Ground-state bootstrap of three coupled Kerr oscillators

Bosonic modes a, b and c have, with no cut-off on the number of quanta,
  H = a†²a² + 2b†²b² + c†²c² − (a†b + b†a) − 0.25(a†b†c + c†ab).
Bound its lowest eigenvalue E₀ on both sides.

Bounds, including derived ones, are rounded outwards (lower ones down, upper ones up). Widths, growth factors and percentages come from the printed numbers.

H conserves a†a + b†b + 2c†c. Means are taken in a ground state, averaged over all phase rotations that fix H and complex conjugation, so they are real. The equations of motion are
  [a, H] = 2a†a² − 0.25b†c − b
  [b, H] = 4b†b² − 0.25a†c − a
  [c, H] = 2c†c² − 0.25ab
Stationarity, ⟨[O, H]⟩ = 0, gives
  O = a†b: −2⟨a†b†a²⟩ + 4⟨b†²ab⟩ − 0.25⟨c†a²⟩ + 0.25⟨c†b²⟩ − ⟨a†a⟩ + ⟨b†b⟩ = 0
  O = c†ab: 2⟨a†c†a²b⟩ + 4⟨b†c†ab²⟩ − 2⟨c†²abc⟩ + 0.25⟨a†b†ab⟩ − 0.25⟨a†c†ac⟩ − 0.25⟨b†c†bc⟩ − ⟨c†a²⟩ − ⟨c†b²⟩ − 0.25⟨c†c⟩ = 0
No operator lowers the ground energy, so ⟨O†[H, O]⟩ ≥ 0:
  O = a: −2⟨a†²a²⟩ + 0.25⟨c†ab⟩ + ⟨b†a⟩ ≥ 0
  O = a†: 2⟨a†²a²⟩ − 0.25⟨c†ab⟩ + 4⟨a†a⟩ − ⟨b†a⟩ ≥ 0
  O = b: −4⟨b†²b²⟩ + 0.25⟨c†ab⟩ + ⟨b†a⟩ ≥ 0
  O = b†: 4⟨b†²b²⟩ − 0.25⟨c†ab⟩ − ⟨b†a⟩ + 8⟨b†b⟩ ≥ 0
  O = a†a: 0.25⟨c†ab⟩ + ⟨b†a⟩ ≥ 0
  O = a†b: 2⟨a†²b†a²b⟩ − 4⟨a†b†²ab²⟩ + 0.25⟨a†c†a²b⟩ − 0.25⟨b†c†ab²⟩ + ⟨a†b†a²⟩ + 4⟨a†b†ab⟩ − ⟨b†²ab⟩ − 4⟨b†²b²⟩ + 0.5⟨c†ab⟩ + ⟨b†a⟩ ≥ 0

For a short certificate, H equals −1.7 + 0.79(c†²)(c²) + Σ v†Gv, where the positive pivots of G's Gaussian elimination show that it is a sum of squares:
  v = (c†c, b†b, b†a, a†b, a†a, 1), G = [0.21, 0, 0, 0, 0, −0.21; 0, 0.68, −0.014, 0.454, −0.44, −0.495; 0, −0.014, 0.12, 0, 0.29, −0.35; 0, 0.454, 0, 0.31, −0.29, −0.346; 0, −0.44, 0.29, −0.29, 1, −0.56; −0.21, −0.495, −0.35, −0.346, −0.56, 1.7], pivots ≈ 0.21, 0.68, 0.12, 0.0062, 0.0024, 0.018
    v†Gv = a†²a² − 0.45a†b†ab + 0.44(a†b†b² + b†²ab) + 0.68b†²b² + 0.21c†²c² − (a†b + b†a) − 0.21c†c + 1.7
  v = (b², ab, c), G = [1.32, −0.44, 0; −0.44, 0.45, −0.25; 0, −0.25, 0.21], pivots ≈ 1.3, 0.30, 0.0040
    v†Gv = 0.45a†b†ab − 0.44(a†b†b² + b†²ab) + 1.32b†²b² − 0.25(a†b†c + c†ab) + 0.21c†c
So E₀ ≥ −1.7. With squares only, the optimum has ⟨(a†a + b†b + c†c − 2)(a†a + b†b + c†c − 3)⟩ = −0.074, which no whole number of quanta allows. Imposing the sign of such products, near the mean numbers that diagonalization gives for the Kerr modes and their total, closes 1.1% of its distance from the best upper bound found below.

By themselves, squares O†O with O above degree 2 add nothing, since their leading terms can't cancel. They count in the rows that impose both ⟨O†O⟩ ≥ 0 and ⟨O†[H, O]⟩ ≥ 0, which do not use the products. The table has the least and greatest ⟨H⟩ that the constraints allow, for all O up to a degree, from exactly checked semidefinite duals. The width between them is relative to 0.732, the best upper bound's gain over the best coherent state, whose energy is about −0.403.

constraints | free moments | lower | upper | width | seconds
squares only | 17 | −1.5640 | none | — | 0.06
squares and such products | 17 | −1.5592 | none | — | 0.1
both, degree 2 | 34 | −1.564 | −0.126 | 2.0 | 0.2
both, degree 3 | 89 | −1.166 | −0.776 | 0.53 | 0.8
both, degree 4 | 177 | −1.134912245 | −1.134912244 | 1.4×10⁻⁹ | 13

A trial state with 18 oscillator states a mode gives E₀ ≤ −1.134912244. With constraints left out at degree 3, each bound's distance from the opposite end of the best interval, [−1.134912245, −1.134912244], grows by the factor in brackets:

restriction | lower | upper
O above degree 2 only annihilates | −1.560 (×14) | −0.155 (×2.7)
O above degree 2 has at most one creation operator | −1.243 (×3.5) | −0.164 (×2.7)
no O above degree 2 mixes modes | −1.375 (×7.7) | −0.246 (×2.5)
⟨O†[H, O]⟩ ≥ 0 only to degree 2, stationarity kept | −1.174 (×1.3) | −0.164 (×2.7)
⟨O†O⟩ only to degree 2 | −1.557 (×14) | −0.701 (×1.2)

With ⟨H⟩ at most the trial state's energy, the constraints bound other means, beside uncertified values.

mean of | certified at degree 3 | an optimum with squares only
a†a | [0.74, 1.12] | 0.97
b†b | [0.64, 0.91] | 0.84
c†c | [0.41, 1.01] | 0.97
a†²a² | [0.15, 0.38] | 0.15
a†b + b†a | [1.24, 1.64] | 1.43
a†b†ab | [0.31, 0.82] | 0.64

The best coherent state, rounded to a = 0.7, b = 0.6 and c = 0.4, gives E₀ ≤ −0.399. On the Fock states |0, 0, 2⟩, |0, 2, 1⟩, |1, 1, 1⟩, |2, 0, 1⟩, |2, 2, 0⟩,
  H = [2, 0, −0.25√2, 0, 0; 0, 4, −√2, 0, 0; −0.25√2, −√2, 0, −√2, −0.5; 0, 0, −√2, 2, 0; 0, 0, −0.5, 0, 6],
and the vector (0.11, 0.28, 1, 0.45, 0.07) gives E₀ ≤ −1.109. The ratio ⟨a†²a²⟩/⟨a†a⟩² is in [0.11, 0.70], so the number distribution is narrower than Poisson's.